The first heavy-hole miniband of a Ge/SiGe superlattice with four layers in 11 nm

At zero in-plane momentum, a heavy hole's envelope u(z) has H = −(d/dz) p (d/dz) + V, with p = (38.1/m) meV nm² for a relative mass m. These model layers repeat without end:

layer | material | d (nm) | V (meV) | m
1 | Si0.3Ge0.7 | 1.5 | 210 | 0.22
2 | Ge | 5 | 0 | 0.2
3 | Si0.3Ge0.7 | 0.5 | 210 | 0.22
4 | Ge | 4 | 0 | 0.2

Enclose miniband 1 for all Bloch vectors, in meV.

All bounds are rounded outwards (lower ones down, upper ones up). Widths, gaps and percentages come from the printed bounds.

A free (Neumann) cut lets u jump, so it can only lower the levels. A hard (Dirichlet) one forces u = 0, and can only raise them. Neither leaves any dependence on the Bloch vector. Cutting all four interfaces leaves boxes with levels V + p(jπ/d)², from j = 0 if free and j = 1 if hard. Here p ≈ 173.18, 190.5, 173.18, 190.5 and pπ²/d² ≈ 760, 75.2, 6837, 118. Rounded outwards, the free levels start 0, 0 and the hard ones 76, 118.

Cutting through the middles of layers 1 and 3 leaves two wells.

between layers | lowest free levels ≥ | lowest hard levels ≤
1 and 3 | 21.7, 107.9 | 53.2, 212.7
3 and 1 | 28.3 | 76.9

Sorted, these put miniband 1 in [21.7, 53.2] and miniband 2 above 28.3, which doesn't separate them.

Each level is certified by a count. A layer's solution with end values u and w gives ⟨H − E⟩ = a(u² + w²) − 2buw, where q = √(|E − V|/p), a = pq cot qd and b = pq/sin qd (hyperbolic if E < V). Adding these forms gives an exact Schur complement, a cyclic matrix in which neighbouring interfaces couple by −b (the last by +b if u is antiperiodic). So the levels below E number Σ ⌊qd/π⌋, over layers with E > V, plus that matrix's negative pivots (Wittrick–Williams).

By Floquet theory the bottom of miniband 1 is the first periodic level. At E = 24.3, with p and q unrounded in the later columns:

layer | E − V | q | qd | a | b
1 | −185.7 | 1.0355 | 1.553 | 196.14 | 79.43
2 | 24.3 | 0.3572 | 1.786 | −14.86 | 69.64
3 | −185.7 | 1.0355 | 0.518 | 376.77 | 331.36
4 | 24.3 | 0.3572 | 1.429 | 9.74 | 68.73

From the interface before layer 1, the diagonal is 205.88, 181.28, 361.91, 386.51 and the corner entry −68.73. These rounded entries have pivots 206, 151, 330, 0.79, of the same signs as the exact ones, so the count is 0 + 0 = 0 and the bottom is above 24.3.

The top of miniband 1 is the first antiperiodic level. At E = 30.2:

layer | E − V | q | qd | a | b
1 | −179.8 | 1.0189 | 1.528 | 193.880 | 80.321
2 | 30.2 | 0.3982 | 1.991 | −33.872 | 83.069
3 | −179.8 | 1.0189 | 0.509 | 375.824 | 331.822
4 | 30.2 | 0.3982 | 1.593 | −1.657 | 75.867

From the interface before layer 1, the diagonal is 192.223, 160.008, 341.952, 374.167 and the corner entry 75.867. These rounded entries have pivots 192, 126, 287, −0.28, of the same signs as the exact ones, so the count is 0 + 1 = 1 and the top is below 30.2.

Bisecting on the same count gives the levels for each choice of cut:

cut at | bottom ≥ | top ≤ | excess over the last row's width | time
every interface | 0 | 76 | 1206% | –
every barrier | 21.7 | 53.2 | 441% | 0.1 s
middle of layer 1 only | 24.28 | 30.36 | 4.5% | 58 ms on average
middle of layer 2 only | 22.2 | 43.2 | 261% | –
middle of layer 3 only | 23.2 | 44.8 | 271% | –
middle of layer 4 only | 22.2 | 34.5 | 111% | –
no cut | 24.36 | 30.18 | – | 38 ms

The free cut in layer 3 loses about 1.2 at the bottom. Adding γu² just after it and subtracting γu² just before it changes nothing in the uncut crystal, but makes the bound 24.05 at γ = −7.6, 24.36 at γ = −15 and 22.75 at γ = −30 meV nm. These γ are chosen from the uncut crystal's edge state, as about half, once and twice its p(du/dz)/u ≈ −15.1 there.

With no cut, the bottom is also at most 24.37 and the top at least 30.17, so the width lies in [5.80, 5.82]. Miniband 2 starts in [49.54, 49.55], so the gap above lies in [19.36, 19.38].